A particle in a convex heptagon

The vertices are A(5, 0), B(9, 3), C(9, 6), D(7, 8), E(1, 7), F(0, 5) and G(0, 1). Bound the lowest eigenvalue λ of the continuum −∇² with hard walls.

Bounds are rounded outwards (lower ones down, upper ones up), and mean energies are rounded up. Gaps and errors come from the printed bounds.

Each side has a linear function d that vanishes on it, and a point's distance from it is d/|∇d|.

side | function | length | value at (4, 4) | length/distance
AB | d₁ = 4y + 15 − 3x | 5 | 19 | 25/19
BC | d₂ = 9 − x | 3 | 5 | 3/5
CD | d₃ = 15 − x − y | 2√2 | 7 | 4/7
DE | d₄ = x + 41 − 6y | √37 | 21 | 37/21
EF | d₅ = 2x + 5 − y | √5 | 9 | 5/9
FG | d₆ = x | 4 | 4 | 1
GA | d₇ = x + 5y − 5 | √26 | 19 | 26/19

The area is S = 56.5, the perimeter P = 28.246, and the last column adds up to Q = 7.1731. As 11d₁ + 19d₄ + 14d₇ = 874, the inradius is R ≤ 874/(55 + 19√37 + 14√26) ≤ 3.613. With j = 2.4048255… the first zero of J₀, the classical inequalities for convex regions give:

name | inequality | bound
Hersch | λ ≥ (π/2R)² | 0.1890
Makai | λ ≥ (πP/4S)² | 0.1541
Faber–Krahn | λ ≥ πj²/S | 0.3215
Pólya–Szegő | λ ≤ j²Q/2S | 0.3672
Pólya | λ ≤ (πP/2S)² | 0.6167

Next, |∇ψ|² = (∂yψ)² + (∂xψ)². The longest chords in these directions are (23/3)×(0, 1) (between A and (5, 23/3)) and 9×(1, 0) (between F and (9, 5)). On a chord t×v, the squared derivative along v costs at least π²/t², so λ ≥ π²(9/529 + 1/81) ≥ 0.2897.

Barta's bound is the infimum of −∇²φ/φ for a positive φ. With φ = d₁^0.4 d₂^0.8 d₃^0.3 d₄^0.8 d₅^0.2 d₆^0.8 d₇^0.7 that ratio is

6/d₁² + 0.16/d₂² + 0.42/d₃² + 5.92/d₄² + 0.8/d₅² + 0.16/d₆² + 5.46/d₇² − 1.92/(d₁d₂) + 0.24/(d₁d₃) + 17.28/(d₁d₄) + 1.6/(d₁d₅) + 1.92/(d₁d₆) − 9.52/(d₁d₇) − 0.48/(d₂d₃) + 1.28/(d₂d₄) + 0.64/(d₂d₅) + 1.28/(d₂d₆) + 1.12/(d₂d₇) − 2.4/(d₃d₄) + 0.12/(d₃d₅) + 0.48/(d₃d₆) + 2.52/(d₃d₇) − 2.56/(d₄d₅) − 1.28/(d₄d₆) + 32.48/(d₄d₇) − 0.64/(d₅d₆) + 0.84/(d₅d₇) − 1.12/(d₆d₇).

Exact Bernstein coefficients on 9 triangles show it to be at least 0.246. At (4.4, 4.1), where d = (18.2, 4.6, 6.5, 20.8, 9.7, 4.4, 19.9), it is 0.2473. This bound is below Faber–Krahn's.

Crouzeix–Raviart elements prove λ₂ ≥ 0.737, so Temple's bound is mean − variance/(0.737 − mean). The trial states are d₁d₂d₃d₄d₅d₆d₇ times a polynomial. The mean energy and variance below belong to the polynomial that is best for Temple, and Rayleigh's upper bound has its own.

degree | terms | mean | variance | Temple | Rayleigh | gap/Rayleigh | time
0 | 1 | 0.3620 | 0.05088 | 0.2263 | 0.3620 | 37% | 8 ms
1 | 3 | 0.3609 | 0.04991 | 0.2281 | 0.3593 | 37% | 10 ms
2 | 6 | 0.3529 | 0.04022 | 0.2481 | 0.3473 | 29% | 10 ms
4 | 15 | 0.3521 | 0.0307 | 0.2723 | 0.3431 | 21% | 20 ms
6 | 28 | 0.3518 | 0.02416 | 0.2890 | 0.3419 | 15% | 30 ms
8 | 45 | 0.3521 | 0.01995 | 0.3002 | 0.34152 | 12% | 60 ms

Lehmann–Goerisch with 861 quintic finite-element functions gives 0.3412066 ≤ λ ≤ 0.3412072. Measured from the latter, Temple's error at degree 8 is about 130 times Rayleigh's. At F, with 153.4°, ψ grows as r^1.17, but these polynomials as r².